A Delsarte–Yudin test of the tensor product of simplices with 3 and 9 vertices as a ground state of 1/r on S¹⁵

N = 27 classical particles lie on the unit sphere in ℝ¹⁶, and r is the chord between two. The energy E sums 1/r over all 351 pairs, and E₀ is its minimum. The candidate is the tensor products of unit vectors to the vertices of regular simplices of 3 and 9 points.

Bounds are rounded outwards (lower ones down, upper ones up). Unlike other decimals, differences from a bound (also as percentages) use its printed value.

Inner products multiply. Changing a factor contributes −1/2 and −1/8 respectively, in 2 and 8 ways.

With t = x·y = 1 − r²/2, a pair has f(t) = 1/(2 − 2t)^(1/2). The zonal polynomials of S¹⁵ are P₁ = t, P₂ = (16t² − 1)/15, P₃ = (6t³ − t)/5, P₄ = (120t⁴ − 36t² + 1)/85, P₅ = (88t⁵ − 40t³ + 3t)/51, … Decimals are calculated from unrounded values, and then rounded.
t | partners n | f | P₂ | P₃ | P₄ | P₅
−1/2 | 2 | 0.57735 | 1/5 | −1/20 | −1/170 | 1/68
−1/8 | 8 | 0.666667 | −1/20 | 29/1280 | 239/43520 | −409/69632
1/16 | 16 | 0.730297 | −1/16 | −25/2048 | 83/8192 | 457/131072
So E/N = ½ Σ n f = 9.08639. The candidate's structure factors S_k = 1 + Σ n P_k are S₁ = 0, S₂ = 0, S₃ = 567/640, S₄ = 10395/8704, S₅ = 8505/8192, so it's a 2-design. Any configuration's S_k are sums of squares, and for h = Σ c_k P_k,
2E/N = 27c₀ − h(1) + Σ n (f − h) + Σ_(k≥1) c_k S_k.
A bound needs h ≤ f and c₁, c₂, … ≥ 0.

Interpolating f at its own −1/2, −1/2, −1/8, −1/8, 1/16, 1/16 gives Newton coefficients 0.57735, 0.19245, 0.121939, 0.0881228, 0.0793966, 0.0745089, and h = 0.725444 + 0.39333 P₁ + 0.296061 P₂ + 0.211528 P₃ + 0.118912 P₄ + 0.0431813 P₅. It proves E₀/N ≥ 8.8992, and misses the candidate by (c₃S₃ + c₄S₄ + c₅S₅)/2 ≈ 0.187.

In an ideal 2-design, the 26 partners would have Σt = −1, Σt² = 11/16. Radau quadrature puts them at −1 and the root of 80t + 1, with weights 0.68, 25.32. The divided differences of f at −1, −1/80, −1/80 are
order 0: 0.5, 0.702728, 0.702728
order 1: 0.205295, 0.347026
order 2: 0.143526
Newton's products expand as
t + 1 = 1 + P₁
(t + 1)(t + 1/80) = 3/40 + (81/80) P₁ + (15/16) P₂
So h = 0.716059 + 0.350615 P₁ + 0.134556 P₂. The slack f − h = (t + 1)(t + 1/80)² f⁽³⁾(ξ)/6 is nonnegative, like every derivative of f. Hence E₀/N ≥ (27c₀ − h(1))/2 ≈ (27 × 0.716059 − 1.20123)/2, and
9.0661 ≤ E₀/N ≤ 9.0864.

These bounds differ by 0.0203, which is 5.7% of the 0.355 saved over random positions. Of the slack, 47.9% comes from t = −1/2, 23.0% from t = −1/8 and 29.1% from t = 1/16. The candidate is not a ground state: numerical descent reaches a verified E/N ≤ 9.0743, which is below the candidate's E/N by 0.0121, or 60% of the gap. So 9.0661 ≤ E₀/N ≤ 9.0743.

Lower degrees give 9.020 (degree 1, contacts at −0.038).